The spectral gap from a supersymmetric partner

(a) On the line let W = −2e^(−2x) + (1/4)e^(−x) + 4 and H₋ = −d²/dx² + W² − W′. Bound the gap Δ above its ground state.
(b) As in (a), with W = −2e^(−2x) + (1/4)e^(−x) + 6.

Bounds are rounded outwards (lower ones down, upper ones up). Percentages come from the rounded numbers as printed.

(a) With Q = d/dx + W, H₋ = Q†Q annihilates the normalizable exp(−∫W). QQ† has the same spectrum without that zero, so Δ is the lowest level of H = QQ† = −d²/dx² + V, with V = W² + W′. Put y = e^(−x) > 0, so that y′ = −y and V = 4y⁴ − y³ − 191y²/16 + 7y/4 + 16.

The Bakry–Émery bound Δ ≥ inf 2W′ says nothing, as 2W′ = 8y² − y/2 gets down to about −0.0078.

For real w(x), integrating ‖ψ′ + wψ‖² by parts gives H = A†A + U, with A = d/dx + w and U = V + w′ − w². As A†A ≥ 0, Δ ≥ inf U, and a number lies under U if the difference can be written with no negative term.

With w = ay², U = (4 − a²)y⁴ − y³ − (2a + 191/16)y² + 7y/4 + 16, and inf U is largest near a = −0.607. For w = −y²,
  w′ = 2y² and w² = y⁴
  U = 3y⁴ − y³ − 159y²/16 + 7y/4 + 16
  U − 61/8 = 3y⁴ − y³ − 159y²/16 + 7y/4 + 67/8 = (y − 11/8)²(3y² + 29y/4 + 553/128) + (1/128)(y − 39/8)² + 87/4096 ≥ 0
so Δ ≥ 61/8 = 7.625.

With w = by² + a, U = (4 − b²)y⁴ − y³ − (2ab + 2b + 191/16)y² + 7y/4 + 16 − a², and inf U is largest near a = 1.95 and b = −1.79. For w = 39/20 − 9y²/5,
  w′ = 18y²/5 and w² = 81y⁴/25 − 351y²/50 + 1521/400
  U = 19y⁴/25 − y³ − 527y²/400 + 7y/4 + 4879/400
  U − 304/25 = 19y⁴/25 − y³ − 527y²/400 + 7y/4 + 3/80 = (y − 4/3)²(19y²/25 + 77y/75 + 1/150) + (1/16)(y − 62/135)² + 727/58320 ≥ 0
so Δ ≥ 304/25 = 12.16.

With w = ky² + by + a, U = (4 − k²)y⁴ − (2bk + 1)y³ − (2ak + b² + 2k + 191/16)y² + (−2ab − b + 7/4)y + 16 − a², and inf U is largest near a = 1.88, b = 0.305 and k = −2.00. For w = −2y² + 3y/10 + 47/25,
  w′ = 4y² − 3y/10 and w² = 4y⁴ − 6y³/5 − 743y²/100 + 141y/125 + 2209/625
  U = y³/5 − 203y²/400 + 161y/500 + 7791/625
  U − 7791/625 = y³/5 − 203y²/400 + 161y/500 = (1/5)y(y − 203/160)² + 7y/128000 ≥ 0
so Δ ≥ 7791/625 > 12.465.

No orthogonality is needed for an upper bound on the partner. Take ψ = φ = y⁴ e^(−4y), so that ψ′/φ = 4y − 4. Averaging over the normalized φ², ⟨yⁿ⁺¹⟩/⟨yⁿ⟩ = (n + 8)/8, so ⟨y⟩ = 1, ⟨y²⟩ = 9/8, ⟨y³⟩ = 45/32 and ⟨y⁴⟩ = 495/256. Then
  kinetic = ⟨16y² − 32y + 16⟩ = 18 − 32 + 16 = 2
  potential = ⟨4y⁴ − y³ − 191y²/16 + 7y/4 + 16⟩ = 495/64 − 45/32 − 1719/128 + 7/4 + 16 = 1363/128
and Δ ≤ 2 + 1363/128 = 1619/128 < 12.649.

So 12.465 ≤ Δ ≤ 12.649, a gap of 1.5% of Δ itself. Numerically (uncertified) Δ ≈ 12.4955. On the same scale the lower bounds 7.625, 12.160 and 12.465 miss it by 39%, 2.7% and 0.24%, and the upper by 1.2%.

(b) Put y = e^(−x) > 0, so that y′ = −y and V = 4y⁴ − y³ − 319y²/16 + 11y/4 + 36.

The Bakry–Émery bound Δ ≥ inf 2W′ says nothing, as 2W′ = 8y² − y/2 gets down to about −0.0078.

With w = ay², U = (4 − a²)y⁴ − y³ − (2a + 319/16)y² + 11y/4 + 36, and inf U is largest near a = −0.371. For w = −y²/2,
  w′ = y² and w² = y⁴/4
  U = 15y⁴/4 − y³ − 303y²/16 + 11y/4 + 36
  U − 49/4 = 15y⁴/4 − y³ − 303y²/16 + 11y/4 + 95/4 = (y − 5/3)²(15y²/4 + 23y/2 + 457/90) + (2809/720)(y − 250/159)² ≥ 0
so Δ ≥ 49/4 = 12.25.

With w = by² + a, U = (4 − b²)y⁴ − y³ − (2ab + 2b + 319/16)y² + 11y/4 + 36 − a², and inf U is largest near a = 3.96 and b = −1.84. For w = 59/15 − 11y²/6,
  w′ = 11y²/3 and w² = 121y⁴/36 − 649y²/45 + 3481/225
  U = 23y⁴/36 − y³ − 1331y²/720 + 11y/4 + 4619/225
  U − 506/25 = (y − 5/3)²(23y²/36 + 61y/54 + 43/540) + (1/16)(y − 238/243)² + 4571/590490 ≥ 0
so Δ ≥ 506/25 = 20.24.

With w = ky² + by + a, U = (4 − k²)y⁴ − (2bk + 1)y³ − (2ak + b² + 2k + 319/16)y² + (−2ab − b + 11/4)y + 36 − a², and inf U is largest near a = 3.91, b = 0.279 and k = −2.00. For w = −2y² + 7y/25 + 391/100,
  w′ = 4y² − 7y/25 and w² = 4y⁴ − 28y³/25 − 9726y²/625 + 2737y/1250 + 152881/10000
  U = 3y³/25 − 3759y²/10000 + 701y/2500 + 207119/10000
  U − 331/16 = (3/25)y(y − 8/5)² + (81/10000)(y − 134/81)² + 113/50625 ≥ 0
so Δ ≥ 331/16 > 20.687.

Take ψ = φ = y^(17/2) e^(−6y), so that ψ′/φ = 6y − 17/2. Averaging over the normalized φ², ⟨yⁿ⁺¹⟩/⟨yⁿ⟩ = (n + 17)/12, so ⟨y⟩ = 17/12, ⟨y²⟩ = 17/8, ⟨y³⟩ = 323/96 and ⟨y⁴⟩ = 1615/288. Then
  kinetic = ⟨36y² − 102y + 289/4⟩ = 153/2 − 289/2 + 289/4 = 17/4
  potential = ⟨4y⁴ − y³ − 319y²/16 + 11y/4 + 36⟩ = 1615/72 − 323/96 − 5423/128 + 187/48 + 36 = 19117/1152
and Δ ≤ 17/4 + 19117/1152 = 24013/1152 < 20.845.

So 20.687 ≤ Δ ≤ 20.845, a gap of 0.76% of Δ itself. Numerically (uncertified) Δ ≈ 20.7142. On the same scale the lower bounds 12.250, 20.240 and 20.687 miss it by 41%, 2.3% and 0.13%, and the upper by 0.63%.